Sums of squares for a spin-½ chain with XYY and Z terms

Each site n ∈ ℤ has a spin ½, with Pauli matrices Xₙ, Yₙ, Zₙ, and

H = Σₙ [−XₙYₙ₊₁Yₙ₊₂ − 0.5 Zₙ].

Bound the ground-state energy per site, e, by writing H as a constant plus squares.

Bounds are rounded outwards (lower ones down, upper ones up), but values after ≈ are rounded to the nearest. Gaps come from the printed numbers.

Term by term, e ≥ −1.5. Anticommuting terms do better, with a term shared among its translates where that helps: (−(1/3)X₁Y₂Y₃ − (1/3)X₂Y₃Y₄ − (1/3)X₃Y₄Y₅ − 0.5Z₃)² = 7/12, so e ≥ −√(7/12) ≥ −0.764.

A square A†A has a nonnegative mean, and a Pauli string's lies in [−1, 1]. Write ≃ for equality once summed over translates.
A = 9 − 6Z₃ − 4X₁Y₂Y₃ − 4X₂Y₃Y₄ − 4X₃Y₄Y₅ has A†A = 165 − 108Z₃ − 72X₁Y₂Y₃ − 72X₂Y₃Y₄ − 72X₃Y₄Y₅ ≃ 165 − 108Z₁ − 216X₁Y₂Y₃.
The summand of H is then ≃ (1/216) A†A − 55/72, so e ≥ −55/72 ≈ −0.7639. That does no better than the anticommuting sets.

Matrix-product states of bond dimension χ give e ≤ −0.650 (χ = 2), −0.7404 (χ = 4) and −0.7416 (χ = 8 to 32). The best product state found has −0.5000, which puts the correlation energy at about 0.2416. Gaps to −0.7416 below are fractions of that.

A semidefinite program finds the best squares built from all strings, of limited length, in a window of sites, with leftover terms of H bounded by their size:

most factors | most sites spanned | window | strings | e ≥ | gap | time
1 | 1 | 4 | 13 | −1.5 | 314% | 0.02 s
1 | 1 | 12 | 37 | −1.5 | 314% | 0.02 s
2 | 2 | 4 | 40 | −0.851 | 45% | 0.03 s
2 | 2 | 10 | 112 | −0.822 | 33% | 0.08 s
2 | 3 | 6 | 100 | −0.784 | 18% | 0.06 s
3 | 3 | 4 | 112 | −0.823 | 34% | 0.05 s
3 | 3 | 6 | 208 | −0.7638 | 9.2% | 0.2 s
2 | 3 | 10 | 184 | −0.777 | 15% | 0.2 s
3 | 3 | 8 | 304 | −0.7506 | 3.7% | 1 s
3 | 3 | 12 | 496 | −0.7487 | 2.9% | 5 s
3 | 4 | 6 | 397 | −0.7638 | 9.2% | 0.6 s
4 | 4 | 6 | 640 | −0.7638 | 9.2% | 2 s

So −0.7487 ≤ e ≤ −0.7416. The lower bound comes from the row (3, 3, 12), by a separate certificate that is not printed.

uncertified mean | best row's optimum | trial state
XₙYₙ₊₁Yₙ₊₂ | 0.411 | 0.382
Zₙ | 0.675 | 0.719